From DG towards DQG, one inequality at a time: SnO⁻ at 2.8 Å, (9e, 7o)

The bond is stretched from 1.90 to 2.8 Å. H is the Coulomb Hamiltonian of 9 electrons in the 7 natural orbitals of a ²B₁ CASSCF/def2-SVP (core potential on Sn) solution, with 11 inner orbitals (6 a₁, 1 a₂, 2 b₁, 2 b₂) kept full. This finite model is defined by its integrals in double precision, and its lower bounds say nothing about the continuum.

Orbitals (C2v labels; main atomic weights):
1 (a₁): Sn 5sσ
2 (b₁): O 2pπ
3 (a₁): σ; O 2p 73%, Sn 5p 26%
4 (b₂): π; O 2p 58%, Sn 5p 42%
5 (b₁): Sn 5pπ
6 (b₂): π*; Sn 5p 57%, O 2p 43%
7 (a₁): σ*; Sn 5p 69%, O 2p 24%

The determinant Φ with occupations |2222100⟩ and unpaired spins up lies at −287.9090 hartree. E is H's lowest doublet eigenvalue, in millihartree (mEh) from there, and −E will be called the correlation energy. Starting from the DG lower bound, how much does each short violated inequality of type Q buy?

Energy bounds are rounded outwards (lower ones down, upper ones up). The gaps and percentages that follow come from the printed numbers.

⟨H⟩ is linear in the one- and two-electron density matrices (the moments), so its minimum under conditions that every state obeys is a lower bound, here certified in interval arithmetic. The minimizing moments are called the optimum. With annihilators a, occupations n = a†a and their total N, ⟨B†B⟩ ≥ 0 for any linear combination B of monomials aa (D), a†a† (Q) or a†a (G). With S_z = S = 1/2, the sum rules are ⟨X(N↑ − 5)⟩ = ⟨X(N↓ − 4)⟩ = ⟨XS₊⟩ = 0 for X = 1 or a†a.

Full CI (124 ²B₁ functions) gives a state Ψ with the leading weights |2222100⟩ 0.553, |2220120⟩ 0.202, |2221110⟩ 0.119, |2211111⟩ 0.037, |2202102⟩ 0.029, |2200122⟩ 0.018 and occupations 1.996, 1.980, 1.831, 1.370, 1.019, 0.632, 0.172. With such a weight, Φ may lie well above the Hartree–Fock determinant, which would make relative gaps look smaller. Another doublet lies only about 6.2 mEh higher, so an optimum may resemble a mixture of states more than Ψ. Ψ proves E ≤ −203.53 and is numerically exact, so a lower bound's gap to that is its own slack. DG gives E ≥ −279.7, a gap of 37% of the correlation energy, and DQG gives E ≥ −219.95 (8.1%, in 0.6 s). Each step below finds a few monomials that expose a violation in the last optimum, imposes the condition on all their combinations (a small block of its matrix), and minimizes again. Progress is given as a share of the way from DG to DQG. Moments are uncertified, and those of the DG optimum include the occupations 1.950, 1.487, 1.808, 1.484, 1.015, 0.980, 0.276.

Step 1. The optimum violates Q on orbital 2 [O 2pπ]. For B = a†₂↑a†₂↓, B†B = (1−n₂↑)(1−n₂↓) = 1 − n₂↑ − n₂↓ + n₂↑n₂↓ has the rounded mean 0.000 in Ψ, but −0.099 in that optimum. Then E ≥ −272.3, up by 7.4, and 12% of the way.

Step 2. The optimum violates Q on orbitals 2 [O 2pπ] and 5 [Sn 5pπ]. Take B₁ = a†₂↓a†₅↑ and B₂ = a†₂↑a†₂↓.
rounded mean of | Ψ | after step 1
B₁†B₁ = (1−n₂↓)(1−n₅↑) = 1 − n₂↓ − n₅↑ + n₂↓n₅↑ | 0.000 | 0.083
B₂†B₂ = (1−n₂↑)(1−n₂↓) = 1 − n₂↑ − n₂↓ + n₂↑n₂↓ | 0.000 | 0.000
B₁†B₂ = (1 − n₂↓)a†₂↑a₅↑ | 0.000 | 0.136
In the last column B₂ has a mean square of about zero, which by Cauchy–Schwarz leaves no room for such a cross term. For B = B₁ − B₂, ⟨B†B⟩ = 0.083 + 0.000 − 2×0.136 = −0.189, against 0.000 in Ψ. Then E ≥ −268.6, up by 3.7, and 19% of the way.

Step 3. The optimum violates Q on orbitals 4 [π] and 6 [π*]. For B = a†₄↓a†₆↑, B†B = (1−n₄↓)(1−n₆↑) = 1 − n₄↓ − n₆↑ + n₄↓n₆↑ has the mean 0.025 in Ψ, but −0.049 in that optimum. Then E ≥ −268.2, up by 0.4, and 19% of the way.

Step 4. The optimum violates Q on orbitals 2 [O 2pπ], 4 [π] and 6 [π*]. Take B₁ = a†₂↑a†₂↓ and B₂ = a†₄↓a†₆↑.
rounded mean of | Ψ | after step 3
B₁†B₁ = (1−n₂↑)(1−n₂↓) = 1 − n₂↑ − n₂↓ + n₂↑n₂↓ | 0.000 | 0.003
B₂†B₂ = (1−n₄↓)(1−n₆↑) = 1 − n₄↓ − n₆↑ + n₄↓n₆↑ | 0.025 | 0.000
B₁†B₂ = a₂↓a₂↑a†₄↓a†₆↑ = a†₄↓a†₆↑a₂↓a₂↑ | −0.001 | 0.089
For B = B₁ − B₂, the last column gives ⟨B†B⟩ = 0.003 + 0.000 − 2×0.089 = −0.175, against 0.027 in Ψ. Then E ≥ −267.5, up by 0.7, and 20% of the way.

Step 5. The optimum violates Q on orbitals 2 [O 2pπ], 4 [π] and 6 [π*]. Take B₁ = a†₂↑a†₄↓ and B₂ = a†₂↓a†₆↑.
rounded mean of | Ψ | after step 4
B₁†B₁ = (1−n₂↑)(1−n₄↓) = 1 − n₂↑ − n₄↓ + n₂↑n₄↓ | 0.001 | 0.091
B₂†B₂ = (1−n₂↓)(1−n₆↑) = 1 − n₂↓ − n₆↑ + n₂↓n₆↑ | 0.008 | 0.064
B₁†B₂ = a₄↓a₂↑a†₂↓a†₆↑ = a†₂↓a†₆↑a₄↓a₂↑ | 0.002 | 0.182
In the last column the cross term's size exceeds the Cauchy–Schwarz limit √(0.091×0.064) = 0.076. For B = B₁ − B₂, ⟨B†B⟩ = 0.091 + 0.064 − 2×0.182 = −0.209, against 0.005 in Ψ. Then E ≥ −265.9, up by 1.6, and 23% of the way.

Step 6. The optimum violates Q on orbitals 2 [O 2pπ], 4 [π] and 6 [π*]. Take B₁ = a†₂↑a†₂↓ and B₂ = a†₄↑a†₆↓.
rounded mean of | Ψ | after step 5
B₁†B₁ = (1−n₂↑)(1−n₂↓) = 1 − n₂↑ − n₂↓ + n₂↑n₂↓ | 0.000 | 0.004
B₂†B₂ = (1−n₄↑)(1−n₆↓) = 1 − n₄↑ − n₆↓ + n₄↑n₆↓ | 0.044 | −0.010
B₁†B₂ = a₂↓a₂↑a†₄↑a†₆↓ = a†₄↑a†₆↓a₂↓a₂↑ | −0.003 | −0.083
The last column's −0.010 for B₂ is already impossible, and the cross term makes it worse. For B = B₁ + B₂, ⟨B†B⟩ = 0.004 − 0.010 − 2×0.083 = −0.172, against 0.038 in Ψ. Then E ≥ −264.4, up by 1.5, and 26% of the way.

Step 7. The optimum violates Q on orbitals 2 [O 2pπ], 4 [π] and 6 [π*]. Take B₁ = a†₂↑a†₆↓ and B₂ = a†₂↓a†₄↑.
rounded mean of | Ψ | after step 6
B₁†B₁ = (1−n₂↑)(1−n₆↓) = 1 − n₂↑ − n₆↓ + n₂↑n₆↓ | 0.002 | 0.138
B₂†B₂ = (1−n₂↓)(1−n₄↑) = 1 − n₂↓ − n₄↑ + n₂↓n₄↑ | 0.009 | 0.009
B₁†B₂ = a₆↓a₂↑a†₂↓a†₄↑ = a†₂↓a†₄↑a₆↓a₂↑ | −0.002 | 0.133
In the last column the cross term's size exceeds the Cauchy–Schwarz limit √(0.138×0.009) = 0.035. For B = B₁ − B₂, ⟨B†B⟩ = 0.138 + 0.009 − 2×0.133 = −0.119, against 0.015 in Ψ. Then E ≥ −263.2, up by 1.2, and 28% of the way.

Step 8. The optimum violates Q on orbitals 2 [O 2pπ] and 3 [σ]. Take B₁ = a†₃↑a†₃↓ and B₂ = a†₂↑a†₂↓.
rounded mean of | Ψ | after step 7
B₁†B₁ = (1−n₃↑)(1−n₃↓) = 1 − n₃↑ − n₃↓ + n₃↑n₃↓ | 0.058 | 0.073
B₂†B₂ = (1−n₂↑)(1−n₂↓) = 1 − n₂↑ − n₂↓ + n₂↑n₂↓ | 0.000 | 0.009
B₁†B₂ = a₃↓a₃↑a†₂↑a†₂↓ = a†₂↑a†₂↓a₃↓a₃↑ | 0.003 | −0.102
For B = B₁ + B₂, the last column gives ⟨B†B⟩ = 0.073 + 0.009 − 2×0.102 = −0.122, against 0.064 in Ψ. Then E ≥ −262.7, up by 0.5, and 28% of the way.

Step 9. The optimum violates Q on orbitals 2 [O 2pπ], 4 [π] and 6 [π*]. Take B₁ = a†₆↑a†₆↓, B₂ = a†₄↑a†₄↓ and B₃ = a†₂↑a†₂↓.
rounded mean of | Ψ | after step 8
B₁†B₁ = (1−n₆↑)(1−n₆↓) = 1 − n₆↑ − n₆↓ + n₆↑n₆↓ | 0.597 | 0.349
B₂†B₂ = (1−n₄↑)(1−n₄↓) = 1 − n₄↑ − n₄↓ + n₄↑n₄↓ | 0.228 | 0.119
B₃†B₃ = (1−n₂↑)(1−n₂↓) = 1 − n₂↑ − n₂↓ + n₂↑n₂↓ | 0.000 | 0.013
B₁†B₂ = a₆↓a₆↑a†₄↑a†₄↓ = a†₄↑a†₄↓a₆↓a₆↑ | −0.363 | −0.230
B₁†B₃ = a₆↓a₆↑a†₂↑a†₂↓ = a†₂↑a†₂↓a₆↓a₆↑ | −0.011 | −0.084
B₂†B₃ = a₄↓a₄↑a†₂↑a†₂↓ = a†₂↑a†₂↓a₄↓a₄↑ | 0.007 | −0.070
For B = B₁ + B₂ + B₃, the last column gives ⟨B†B⟩ = 0.349 + 0.119 + 0.013 − 2×0.230 − 2×0.084 − 2×0.070 = −0.287, against 0.091 in Ψ. Then E ≥ −260.4, up by 2.3, and 32% of the way.

Step 10. The optimum violates Q on orbitals 4 [π] and 6 [π*]. For B = a†₄↑a†₆↑, B†B = (1−n₄↑)(1−n₆↑) = 1 − n₄↑ − n₆↑ + n₄↑n₆↑ has the mean 0.008 in Ψ, but −0.055 in that optimum. Then E ≥ −260.0, up by 0.4, and 33% of the way.

Some later steps, taken in the same way:
step | type | the block's lowest eigenvalue | E ≥ | of the way | gap over −E
15 | Q | −0.070 | −258.0 | 36% | 27%
20 | Q | −0.038 | −251.2 | 48% | 23%
30 | Q | −0.024 | −246.6 | 55% | 21%
40 | Q | −0.034 | −243.1 | 61% | 19%

At step 10, withdrawing the block of step 1, 2, 3, 4, 5, 6, 7, 8, 9 or 10 would cost under 0.1, 2.6, under 0.1, 2.8, 3.1, 0.5, 1.7, 0.7, 2.6 or 0.4 mEh. After step 40, the whole matrix still has an eigenvalue of −0.16 in Q.